Ground-state conditions on ⟨ZZ⟩ for the transverse-field Ising ferromagnet on a modulated simple cubic lattice, J = (−0.4, −1, −1, −1), h = 4

Spins 1/2 with Pauli matrices X, Y, Z sit on an infinite simple cubic lattice with a periodic pattern of couplings. Its 3D cell has two sites (A1, A2), and A1(0,1,0) is A1 shifted by (0,1,0) cells. Each cell's six bonds form four classes of equivalent bonds:
class 1, J₁ = −0.4: A1–A1(0,1,0), A2–A2(0,1,0) (making chains)
class 2, J₂ = −1: A1–A2(0,0,−1) (making dimers)
class 3, J₃ = −1: A1–A1(1,0,0), A2–A2(1,0,0) (making chains)
class 4, J₄ = −1: A1–A2 (making dimers)
At these couplings classes 2, 3 and 4 are also equivalent to each other, but only symmetries that keep each class are used.
H = Σ J ZᵢZⱼ − h Σ Xᵢ counts each bond once, with h = 4. Bound z₂, the mean of ⟨ZZ⟩ over the class-2 bonds, from both sides, for every periodic state that has the least energy per site, e.

Bounds and ranges are rounded outwards (lower ends down, upper ends up). Widths and percentages come from the printed numbers.

Let z₁, z₂, z₃, z₄ be the means of ⟨ZZ⟩ over each class and x that of ⟨X⟩ over the sites. Then e = −0.4 z₁ − 0.5 z₂ − z₃ − 0.5 z₄ − 4x. A ground state is stationary, ⟨[H, O]⟩ = 0 for any local O. It is also stable, ⟨P†[H, P]⟩ ≥ 0, as no local operator P can lower its energy (Bratteli–Kishimoto–Robinson). Both conditions are linear in the state, so they survive averaging over symmetries.

Call A1 site 0 and its neighbours A1(0,1,0), A1(0,−1,0), A2(0,0,−1), A1(1,0,0), A1(−1,0,0), A2 sites 1 to 6. Then
  [H, Z₀]/2i = 4Y₀
  [H, Y₀]/2i = −4Z₀ + 0.4 X₀Z₁ + 0.4 X₀Z₂ + X₀Z₃ + X₀Z₄ + X₀Z₅ + X₀Z₆
For P = aZ₀ + ibY₀, stability reads a²(4x) + 2ab(4) + b²(4x + 0.8 z₁ + z₂ + 2z₃ + z₄) ≥ 0 for all real a and b. So x > 0 and, since |⟨ZZ⟩| ≤ 1, the determinant gives 4x² + 4.8 x ≥ 4. That alone proves x ≥ 0.566.
Stationarity of Y₀Z₁, with equivalent strings merged, is
  0.4 x + 4⟨Y₀Y₁⟩ − 4z₁ + 0.4 ⟨X₀Z₁Z₂⟩ + ⟨X₀Z₁Z₃⟩ + 2⟨X₀Z₁Z₄⟩ + ⟨X₀Z₁Z₆⟩ = 0.

Any state bounds e from above. These repeat a unit along the given cell vectors, perhaps with commuting or disjoint gates on top, so that interval arithmetic can evaluate them on the infinite lattice.
optimized unit | repeated by | e ≤
two unentangled spins | (1,0,0) (0,1,0) (0,0,1) | −4.0666
two spins with 6 commuting gates exp(−iθSᶻSᶻ), one a bond, in local axes | (1,0,0) (0,1,0) (0,0,1) | −4.1370
one 16-site cluster | (2,−2,0) (1,1,1) (1,1,−1) | −4.1155
one 16-site cluster joined by three 4-site gates | (2,−2,0) (1,1,1) (1,1,−1) | −4.1364

The matrix ⟨P†Q⟩ over any list of operators is positive semidefinite in every state. A ground state averaged over symmetries keeps its energy, so entries can be equated under translations and 8 point operations, and many vanish or coincide by spin symmetries and time reversal. Optimizing over the remaining entries, or moments, is a semidefinite program, whose dual certificate is verified in interval arithmetic. The list is centred on A1, with 1 included, and reach is the sum of an operator's sites' distances from the centre, in bonds. This positivity uses X, Y, Z to reach 2 (75); H's own bond strings to reach 3 (36); other Pauli strings on bonds to reach 1 (48). Stability uses X, Y, Z to reach 1 (21); bond strings to reach 1 (54). The equations come from those short products O of two listed operators whose commutator needs no new moment. Each row minimizes and maximizes z₂, and also e where no trial energy is assumed.
row | constraints | moments | equations | z₂ | width, of the possible 2 | e | seconds for z₂
1 | positivity, and e at most the unentangled state's | 672 | 0 | −0.084 to 0.583 | 33% | ≥ −4.1776 | 0.5
2 | positivity, and e at most the best trial state's | 672 | 0 | 0.049 to 0.463 | 21% | ≥ −4.1776 | 0.5
3 | positivity and stationarity, with no trial state | 672 | 13 | −1.000 to 1.000 | 100% | −4.1776 to 4.1776 | 0.5
4 | row 3, and stability for P on one site | 672 | 13 | 0.011 to 0.396 | 19% | −4.1776 to −4.0047 | 0.5
5 | row 3, and stability for sums of one-site operators | 672 | 13 | 0.096 to 0.360 | 13% | −4.1776 to −4.1049 | 0.7
6 | row 5, with bond strings in those sums | 960 | 55 | 0.113 to 0.301 | 9.4% | −4.1768 to −4.1287 | 2
7 | row 6 without stationarity | 960 | 0 | 0.095 to 0.330 | 12% | −4.1776 to −4.1266 | 2
8 | row 6, and e at most the best trial state's | 960 | 55 | 0.114 to 0.301 | 9.4% | ≥ −4.1768 | 2
9 | row 8 with longer lists | 3475 | 55 | 0.123 to 0.274 | 7.6% | ≥ −4.1727 | 47

Row 9 takes products of spins two steps apart to reach 2 (297) for positivity. The trial energy alone (row 2) leaves a window of 0.414, stability and stationarity alone (row 6) leave 0.188, and together (row 8) they leave 0.187. With no wavefunction at all, the conditions prove e ≤ −4.1287, which beats the unentangled state but not the best one.

The rows' certificates aren't printed. Row 9 gives the best lower bound on e, and a trial state the best upper one. So −4.1727 ≤ e ≤ −4.1370, which is 0.0704 to 0.1061 below the unentangled state's −4.0666. Quantum Monte Carlo on 1200 sites at temperature 1/10 gives an uncertified −4.1478 ± 0.0012, 70% of the way from the lower bound to the upper.
The result is 0.123 ≤ z₂ ≤ 0.274, from row 9. The unentangled state has 0.306, which is ruled out, and the best trial state has 0.220. Row 8 also bounds other symmetry-averaged means:
mean | proved range
z₁ | 0.024 to 0.259
z₃ | 0.121 to 0.300
z₄ | 0.114 to 0.301
ZZ on A1–A2(1,0,0) (2 steps apart) | 0.013 to 0.255
ZZ on A1–A2(0,1,0) (2 steps apart) | −0.031 to 0.250
ZZ on A1–A2(1,1,0) (3 steps apart) | −0.066 to 0.269

At other fields, row 6 needs no trial state to give:
h | z₂ | e | width of e's range, relative to its lower end
1 | −0.855 to 0.957 | −2.5049 to −1.2495 | 50%
2 | −0.248 to 0.823 | −2.8278 to −2.2071 | 22%
3 | 0.091 to 0.595 | −3.3829 to −3.1613 | 6.6%
5 | 0.097 to 0.138 | −5.1202 to −5.1065 | 0.27%
6 | 0.083 to 0.097 | −6.0956 to −6.0896 | 0.098%
8 | 0.063 to 0.067 | −8.0695 to −8.0676 | 0.024%